Band bottom of a body-centred tetragonal array of antidots with space group I4/mmm

A particle in the infinite continuum has H = −∇²/(4π²) + V. The cell is spanned by perpendicular vectors of lengths 1, 1 and 1.5, with the extra translation (1/2, 1/2, 1/2). With centres in fractional coordinates, V = 2.5 in a cube of side 0.58 (parallel to the axes) centred at (0, 0, 0); and V = 0 elsewhere. Bound its least energy E₀.

Bounds are rounded outwards (lower ones down, upper ones up), and each term in a sum's upper bound is rounded up. Percentage widths come from the printed numbers.

The cubes fill f = 2×0.58³/1.5 ≈ 0.260149 of the cell. So ⟨V⟩ ≈ 0.650373, its variance is σ² ≈ 1.203, and 0 ≤ E₀ ≤ 0.651. Wave vectors are listed in the reciprocal basis, so exp(2πi G·r) is periodic for integers G = (h, j, l) with h + j + l even, and |G|² = h² + j² + (4/9)l². The ground state is periodic, and every wave but the constant has kinetic energy t = |G|² ≥ 13/9. Temple's bound is ⟨V⟩ − σ²/(13/9 − ⟨V⟩) ≥ −0.87, no better than min V. Capping all those t at 13/9 lowers H to 13/9 + V minus 13/9 times the projector on the constant. So E is a lower bound if 13/9 + V − E is positive, with harmonic mean at least 13/9. At E = 0.254 that mean is 1/(0.260149/(13/9 + 2.246) + 0.739851/(13/9 − 0.254)) ≈ 1.4451.

The Fourier coefficients are V(G) = V f F S, where F is the product of sin x/x at x = π × side × each Cartesian component of G, and S is the mean of exp(−2πi G·r) over the centres. Let w sum |V(G)|² over a set of equivalent G, so that by Parseval the w total σ². Off the constant, H ≥ t, so by the Schur complement any E below 13/9 with Σ w/(t − E) ≤ ⟨V⟩ − E is a lower bound. Try E = 0.062, with F and w calculated from unrounded values:

G | count | t | F | S | w | w/(t − 0.062) ≤
(1, 0, 1) | 8 | 13/9 | 0.410 | 1 | 0.56925 | 0.4118
(0, 0, 2) | 2 | 16/9 | 0.269 | 1 | 0.061194 | 0.0357
(1, 1, 0) | 4 | 2 | 0.283 | 1 | 0.13509 | 0.0698
(1, 1, 2) | 8 | 34/9 | 0.076 | 1 | 0.01954 | 0.0053
(2, 0, 0) | 4 | 4 | −0.132 | 1 | 0.02957 | 0.0076
(1, 0, 3) | 8 | 5 | −0.070 | 1 | 0.01671 | 0.0034
(2, 1, 1) | 16 | 49/9 | −0.054 | 1 | 0.01990 | 0.0037
(2, 0, 2) | 8 | 52/9 | −0.036 | 1 | 0.004278 | 0.0008

The remaining 0.3475, or 29% of σ², has t ≥ 64/9 and adds at most 0.0493. The total, 0.5874, is under ⟨V⟩ − E ≥ 0.5883, so E₀ ≥ 0.062, which is worse than 0.254.

Now keep all waves below t = Λ, and write [g] for a function's matrix in them. Schur's bound subtracts ([V²] − [V]²)/(Λ − E) from [V]. Capping the kinetic energy at Λ replaces [V] by [1/(Λ + V − E)]⁻¹ − Λ + E, since a positive g is at least [1/g]⁻¹. Either way, E is a lower bound if t plus that matrix has no eigenvalue below E.

waves | Λ | Ritz (upper) | Schur | capped | width/(⟨V⟩ − E₀) | time
1 | 13/9 | 0.66 | −0.12 | 0.25 | 136% | 4 ms
15 | 34/9 | 0.381 | 0.274 | 0.313 | 23% | 5 ms
59 | 64/9 | 0.359 | 0.328 | 0.333 | 8.7% | 11 ms
153 | 121/9 | 0.354 | 0.341 | 0.342 | 4.0% | 43 ms
379 | 229/9 | 0.3507 | 0.3465 | 0.3467 | 1.3% | 0.2 s
975 | 421/9 | 0.3499 | 0.3482 | 0.3483 | 0.53% | 2.3 s

So 0.3483 ≤ E₀ ≤ 0.3499. The table's percentages take ⟨V⟩ − E₀ as 0.300473. From 153 waves on, the width falls about as Λ^−1.6. The Ritz state has kinetic energy 0.16, and 7.6% of its weight in the cubes, which fill 26%.

Second-order perturbation theory has Σw/t ≈ 0.39410 + 0.03442 + 0.06755 + 0.00517 + 0.00739 + 0.00334 + 0.00366 + 0.00074, plus at most 0.0489. Its energy, in [0.085, 0.135], is provably too low.

At other strengths:

V scaled by | ⟨V⟩ | capped, one wave | E₀ from 379 waves
−1 | −0.650 | −1.632 | [−1.3777, −1.3713]
0.25 | 0.163 | 0.120 | [0.1339, 0.1343]
1 | 0.650 | 0.254 | [0.3467, 0.3507]
4 | 2.601 | 0.338 | [0.596, 0.622]